A renormalized lower bound for a spin-½ chain with XXZ, XYY and ZXX terms

Each site n ∈ ℤ has a spin ½, with Pauli matrices Xₙ, Yₙ, Zₙ, and

H = Σₙ [XₙXₙ₊₁Zₙ₊₂ + 0.5 XₙYₙ₊₁Yₙ₊₂ + 0.25 ZₙXₙ₊₁Xₙ₊₂].

Bound the ground-state energy per site, e, by consistent marginals that a matrix-product tensor compresses.

Bounds are rounded outwards (lower ones down, upper ones up). Gaps come from the printed numbers.

Take the matrix-product state with A(↑) = [[−4, −4], [4, −3]] and A(↓) = [[7, −2], [2, 0]]. On the entries 11, 12, 22 of a symmetric M, its transfer map M → ΣAMAᵀ is [[65, 4, 20], [−2, −8, 12], [20, −24, 9]], with leading eigenvalue 71.34. Contracting with the left and right fixed points [[0.762, −0.017], [−0.017, 0.238]] and [[0.762, 0.017], [0.017, 0.238]] (shown rounded) gives ⟨XₙXₙ₊₁Zₙ₊₂⟩ = −0.4284, ⟨XₙYₙ₊₁Yₙ₊₂⟩ = −0.4165 and ⟨ZₙXₙ₊₁Xₙ₊₂⟩ = −0.4284, so e ≤ −0.7437. Bond dimension χ = 48 gives e ≤ −0.8040. The best product state found has −0.4811, which puts the correlation energy at about 0.3229. Gaps to −0.8040, in brackets below, are fractions of that.

Minimizing the energy over density matrices of a window whose left and right marginals agree gives e ≥ −1.347 on 3 sites (168%), −1.025 on 4 (68%), −0.866 on 5 (19%), −0.855 on 6 (16%) and −0.822 on 7 (5.6%), the last in 1 s.

Beyond six sites, keep only ω = (1⊗W⊗1)ρ(1⊗W⊗1)ᵀ, of side 4χ², where W sends the inner spins to the product of their matrices: ↑↑ → [[0, 28], [−28, −7]], ↑↓ → [[−36, 8], [22, −8]], ↓↑ → [[−36, −22], [−8, −8]], ↓↓ → [[45, −14], [14, −4]], and so on. If R and L multiply in one more spin's matrix on the right and on the left, the next length's ω′ ⪰ 0 has tr_right ω′ = (1⊗R)ω(1⊗R)ᵀ and tr_left ω′ = (L⊗1)ω(L⊗1)ᵀ. The true state meets all these conditions whatever the tensor, so each entry below is a lower bound on e. A column ends when it stalls, closes the gap or grows costly.

sites | side of ρ | the tensor above | a χ = 3 tensor with energy −0.789 | a χ = 4 tensor with energy −0.7985
8 | 256 | −0.837 (10%), 0.1 s | −0.827 (7.1%), 0.4 s | −0.819 (4.6%), 2 s
12 | 4096 | −0.837 (10%), 0.2 s | −0.824 (6.2%), 1 s | −0.8128 (2.7%), 8 s
16 | 65536 | not run | −0.824 (6.2%), 2 s | −0.8120 (2.5%), 15 s
24 | 2²⁴ | not run | not run | −0.8118 (2.4%), 30 s

Compression leaves a gap of 0.0078 at best in this table, 2.3 times smaller than the 0.0180 of seven full sites. A random χ = 2 tensor gives −0.846 (13%) on 12 sites. Altogether −0.8118 ≤ e ≤ −0.8040. The lower bound comes from the table's entry for 24 sites and χ = 4, and the upper from the state with χ = 48, by separate certificates that are not printed.

uncertified mean | optimum on 24 sites, χ = 4 | a trial state of large χ
XₙXₙ₊₁Zₙ₊₂ | −0.4986 | −0.4851
XₙYₙ₊₁Yₙ₊₂ | −0.4152 | −0.4104
ZₙXₙ₊₁Xₙ₊₂ | −0.4225 | −0.4547